A moment hierarchy for spins 3/2 on a triangle of triangles

All 9 sites have spin s = 3/2. H = Σ J Sᵢ·Sⱼ over 12 bonds:
J = 3 on 1–9, 3–4, 6–7
J = 2 on 1–2, 1–3, 2–3, 4–5, 4–6, 5–6, 7–8, 7–9, 8–9
It has 262,144 states and 6 site symmetries. Enclose its ground-state energy E₀.

Bounds are rounded outwards (lower ones down, upper ones up). Gaps and percentages come from the printed bounds.

Luttinger–Tisza. As a matrix, J + diag(μ) ⪰ 0 for μ = 5 on {1,3,4,6,7,9} and 2 on {2,5,8}. Then H + ½Σ μSᵢ² is a sum of squares, and E₀ ≥ −½Σ μ s(s+1) = −½(6×5×3.75 + 3×2×3.75) ≥ −67.500. With s² instead, unentangled states have ⟨H⟩ ≥ −40.500.

Or split H into solvable pieces and their symmetry images, and add up the minima. S(A) sums the spins on the sites A:
  S(1,2,3)² ≥ (1/2)×(3/2) = 0.75; likewise S(4,5,6)² and S(7,8,9)²
  3 S₁·S₉ ≥ −3×(3/2)×(3/2 + 1) = −11.25; likewise S₃·S₄ and S₆·S₇
Subtract the squares' s(s+1) terms, 9×3.75 = 33.75. So E₀ ≥ 3×0.75 − 3×11.25 − 33.75 = −65.25. Luttinger–Tisza's optimum would make S(1,2,3)² ≈ 0.00, below its minimum.

From above, couple spins of sizes a and b to c (a ⊗ b → c), step by step. In a coupled state Sᵢ acts as gᵢS(A) (projection theorem), with g = 1 at first. Joining A to B adds the energy K times the product S(A)·S(B), where K = Σ J gᵢgⱼ over the bonds between them:
  Align S(3,5) to 3: g = 1/2.
  S(3,5) with S₄, 3 ⊗ 3/2 → 3/2: product (3.75 − 12 − 3.75)/2 = −6, K = 3×(1/2) + 2×(1/2) = 2.5, energy −15; g scales by (12 − 6)/3.75 = 8/5 and −3/5.
  S₂ with S(3,4,5), 3/2 ⊗ 3/2 → 1: product (2 − 3.75 − 3.75)/2 = −2.75, K = 2×(4/5) = 1.6, energy −4.4; g scales by 1/2 and 1/2.
  S(2,3,4,5) with S₉, 1 ⊗ 3/2 → 5/2: product (8.75 − 2 − 3.75)/2 = 1.5, K = 0, energy 0; g scales by (2 + 1.5)/8.75 = 2/5 and 3/5.
  S₁ with S(2,3,4,5,9), 3/2 ⊗ 5/2 → 1: product (2 − 3.75 − 8.75)/2 = −5.25, K = 2×(1/5) + 2×(4/25) + 3×(3/5) = 2.52, energy −13.23; g scales by (3.75 − 5.25)/2 = −3/4 and 7/4.
  S(1…5,9) with S₈, 1 ⊗ 3/2 → 1/2: product (0.75 − 2 − 3.75)/2 = −2.5, K = 2×(21/20) = 2.1, energy −5.25; g scales by (2 − 2.5)/0.75 = −2/3 and 5/3.
  S(1…5,8,9) with S₆, 1/2 ⊗ 3/2 → 2: product (6 − 0.75 − 3.75)/2 = 0.75, K = 2×(7/50) + 2×(−14/75) = −7/75, energy −0.07; g scales by (0.75 + 0.75)/6 = 1/4 and 3/4.
  S(1…6,8,9) with S₇, 2 ⊗ 3/2 → 1/2: product (0.75 − 6 − 3.75)/2 = −4.5, K = 3×(3/4) + 2×(5/12) + 2×(−7/40) = 41/15, energy −12.3.
So E₀ ≤ −15 − 4.4 − 13.23 − 5.25 − 0.07 − 12.3 = −50.25, with S = 1/2.

Matrix-product states of spin 1/2 keeping 10, 30 and 84 multiplets (0.5 s) certify E₀ ≤ −53.247, −53.415 and −53.416. From below, minimize ⟨H⟩ over moments that obey ⟨O†O⟩ ≥ 0 for O in a growing span of operators, and two commutator conditions that any ground state meets. Quadratics are Sᵢ·Sⱼ, Sᵢ×Sⱼ and the symmetric traceless tensors SᵢᵃSⱼᵇ (also with i = j). Gaps are relative to the best trial energy, −53.416:
  the identity and the 9 spins, which is Luttinger–Tisza with the best μ (8 moments, <0.1 s): E₀ ≥ −67.500, gap 26%
  + quadratics on the 12 bonds (63 moments, <0.1 s): E₀ ≥ −55.699, gap 4.3%
  + quadratics on 24 pairs within distance 2 (118 moments, <0.1 s): E₀ ≥ −55.065, gap 3.1%
  + quadratics on all 36 pairs (132 moments, 0.1 s): E₀ ≥ −55.047, gap 3.1%
  + ⟨[H, Sᵢ·Sⱼ×Sₖ]⟩ = 0 (132 moments, <0.1 s): E₀ ≥ −55.040, gap 3.0%
  + ⟨[O†, [H, O]]⟩ ≥ 0 (132 moments, 0.3 s): E₀ ≥ −54.868, gap 2.7%
  + Sᵢ(Sⱼ·Sₖ) and Sᵢ·Sⱼ×Sₖ on connected sites (446 moments, 0.6 s): E₀ ≥ −54.311, gap 1.7%
So −6.0346 ≤ E₀/9 ≤ −5.9351. Entanglement gains at least −40.5 + 53.416 = 12.916, and the enclosure's width, 0.895, is 6.9% of that.

The quadratics gain 12.453 in reaching −55.047. That bound falls to −55.692 (5% of the gain lost) without Sᵢ·Sⱼ, falls to −63.334 (67% of the gain lost) without Sᵢ×Sⱼ and barely changes without the tensors.

Uncertified mean ⟨Sᵢ·Sⱼ⟩ in the last relaxation (trial state in brackets), for 33 of the 36 pairs:
  distance 1: −1.89 (−1.88) on 6 pairs like 1–2, −0.65 (−0.48) on 3 pairs like 1–3, −3.08 (−3.11) on 3 pairs like 1–9
  distance 2: 0.56 (0.51) on 6 pairs like 1–4, 1.32 (1.24) on 6 pairs like 1–8
  distance 3: 0.02 (0.05) on 6 pairs like 1–5, −0.60 (−0.60) on 3 pairs like 1–6
The pieces' gap of 22% arises as the trial state's unrounded correlations give S(1,2,3)² ≈ 2.8 against 0.75 and 3 S₁·S₉ ≈ −9.3 against −11.25.

With ⟨H⟩ at most the trial energy, quadratics and commutators certify that in any ground state ⟨Sᵢ·Sⱼ⟩, averaged over the 3 pairs like 1–3, is in [−1.79, 0.48], which leaves its sign open. Likewise S(S+1) ≤ 4.9, so the total spin is at most 3/2.